Periodic minorants for the fluxonium potential 0.25φ² − 2 cos φ − 0.2 cos 2φ

A Josephson junction shunted by an inductor, at zero flux, has H = 4n² + V in units of its charging energy, with V = 0.25φ² − 2 cos φ − 0.2 cos 2φ. Here n = −i d/dφ, and φ runs over the whole line. Bound the two lowest levels, E₀ and E₁.

Bounds, including those on π² and E₁ − E₀, are rounded outwards (lower ones down, upper ones up). Gaps come from the printed numbers.

Replacing the cosines by −2.2 leaves an oscillator of frequency 2, so E₀ ≥ −1.20 and E₁ ≥ 0.80. To do better, take a whole number M, put z = cos(φ/M), and keep the first J of the positive terms in φ² = M²[2(1 − z) + (1/3)(1 − z)² + (4/45)(1 − z)³ + …], for |φ| ≤ πM. Neumann cuts at ±πM only lower the levels, so in each parity the lesser of the inner level and the least V outside is a lower bound. With M = 3, V > 19.85 outside, as π² > 9.8, and J = 1 gives V ≥ −6.4z⁶ + 9.6z⁴ − 8z³ − 3.6z² + 1.5z + 4.7 inside. The inner problem's lowest even and odd states ψ have the sign of a factor G, so μₜ = ∫zᵗGψ dφ are moments of a positive measure (Handy and Bessis). Write (H − E)Gh(z) = GR, with primes for d/dz. Then ∫GRψ dφ = 0 is their recursion.
For E₀, with G = 1 and μ₀ = 1:
  R = ((4/9)z² − 4/9)h″ + (4/9)zh′ + (−6.4z⁶ + 9.6z⁴ − 8z³ − 3.6z² + 1.5z + 4.7 − E)h
  −6.4μₜ₊₆ + 9.6μₜ₊₄ − 8μₜ₊₃ − 3.6μₜ₊₂ + 1.5μₜ₊₁ + [(1/90)(40t² + 423) − E]μₜ − (4/9)t(t − 1)μₜ₋₂ = 0
  μ₆ = (47 − 10E + 15μ₁ − 36μ₂ − 80μ₃ + 96μ₄)/64
  μ₇ = (463μ₁ − 90Eμ₁ + 135μ₂ − 324μ₃ − 720μ₄ + 864μ₅)/576
  μ₈ = (1109 − 270E + 405μ₁ + 194μ₂ − 180Eμ₂ − 1890μ₃ + 1944μ₄ − 1440μ₅)/1152
At E = −0.16,
  h = z⁶ − z⁴ + 0.4z³ + 0.7z² − 0.36z + 0.18
  h′ = 6z⁵ − 4z³ + 1.2z² + 1.4z − 0.36
  h″ = 30z⁴ − 12z² + 2.4z + 1.4
  R = −6.4z¹² + 16z¹⁰ − 10.56z⁹ − 17.68z⁸ + 15.644z⁷ + 26.828z⁶ − 11.996z⁵ − (50887/2250)z⁴ + 4.45z³ + (39563/4500)z² − (20297/7500)z + 5683/22500
R is positive for −1 < z < 1, with minimum 0.0047 at z ≈ 0.813. As h > 0 too, the local energy E + R/h exceeds E, and E₀ > −0.16 (Barta).
For E₁, with G = sin(φ/6) and μ₀ = 1:
  R = ((4/9)z² − 4/9)h″ + ((8/9)z + 4/9)h′ + (−6.4z⁶ + 9.6z⁴ − 8z³ − 3.6z² + 1.5z + 433/90 − E)h
  −6.4μₜ₊₆ + 9.6μₜ₊₄ − 8μₜ₊₃ − 3.6μₜ₊₂ + 1.5μₜ₊₁ + [(1/90)(40t² + 40t + 433) − E]μₜ + (4/9)tμₜ₋₁ − (4/9)t(t − 1)μₜ₋₂ = 0
  μ₆ = (433 − 90E + 135μ₁ − 324μ₂ − 720μ₃ + 864μ₄)/576
  μ₇ = (40 + 513μ₁ − 90Eμ₁ + 135μ₂ − 324μ₃ − 720μ₄ + 864μ₅)/576
  μ₈ = (1139 − 270E + 565μ₁ + 374μ₂ − 180Eμ₂ − 1890μ₃ + 1944μ₄ − 1440μ₅)/1152
At E = 3.37,
  h = z⁸ + z⁷ − 0.5z⁶ + z⁴ + z³ + 0.75z² + 0.53z + 0.35
  h′ = 8z⁷ + 7z⁶ − 3z⁵ + 4z³ + 3z² + 1.5z + 0.53
  h″ = 56z⁶ + 42z⁵ − 15z⁴ + 12z² + 6z + 1.5
  R = −6.4z¹⁴ − 6.4z¹³ + 12.8z¹² + 1.6z¹¹ − 22.8z¹⁰ − 4.5z⁹ + (37387/900)z⁸ + (61523/2250)z⁷ − (23083/600)z⁶ − 23.012z⁵ + (179/12)z⁴ + (44723/9000)z³ − (1661/1200)z² − 0.2401z + 1319/18000
R is positive for −1 < z < 1, with minimum 0.017 at z ≈ 0.749. Also h > 0, so E₁ > 3.37.

The table has the best bounds found for other M and J too, each with an exactly checked h. Diagonalization guides the choice of M, E and the highest moment, and the times leave out the lower orders run first. The gap is from E₀'s lower bound to its best upper bound, which is given below, relative to E₁ − E₀ ≈ 3.60.

M | J | highest moment in either parity | E₀ ≥ | E₁ ≥ | gap | seconds
3 | 1 | 20 | −0.0142 | 3.48 | 0.0027 | 0.4
3 | 2 | 24 | −0.00549 | 3.573 | 2.5×10⁻⁴ | 0.5
4 | 1 | 32 | −0.0100 | 3.534 | 0.0015 | 1
4 | 3 | 32 | −0.004616 | 3.58994 | 8.6×10⁻⁶ | 1
5 | 4 | 40 | −0.00458614 | 3.590868 | 2.6×10⁻⁷ | 3
6 | 8 | 48 | −0.004585246 | 3.59091141 | 7.2×10⁻⁹ | 6

For M = 4 and J = 3 the potential is (−1152z⁸ + 2304z⁶ − 2160z⁴ − 16z³ + 1116z² − 528z + 337)/45. Moments up to z⁸, z¹², z¹⁶, z²⁰, z²⁴ and z³² give E₀ ≥ −2.3, −0.49, −0.058, −0.0082, −0.00480 and −0.004616.

From above, a Gaussian of variance v, and φ times it, have the energies
  1/v + 0.25v − 2 exp(−0.5v) − 0.2 exp(−2v)
  3/v + 0.75v − 2(1 − v) exp(−0.5v) − 0.2(1 − 4v) exp(−2v)

oscillator states of each parity | v | E₀ ≤ | E₁ ≤
1 | 1 | 0.010 | 3.84
4 | 1 | −0.00432 | 3.5987
12 | 1 | −0.004585220 | 3.59091161
45 | 0.8 | −0.004585220 | 3.59091161

So the best bounds put the transition energy E₁ − E₀ in [3.595496630, 3.595496856].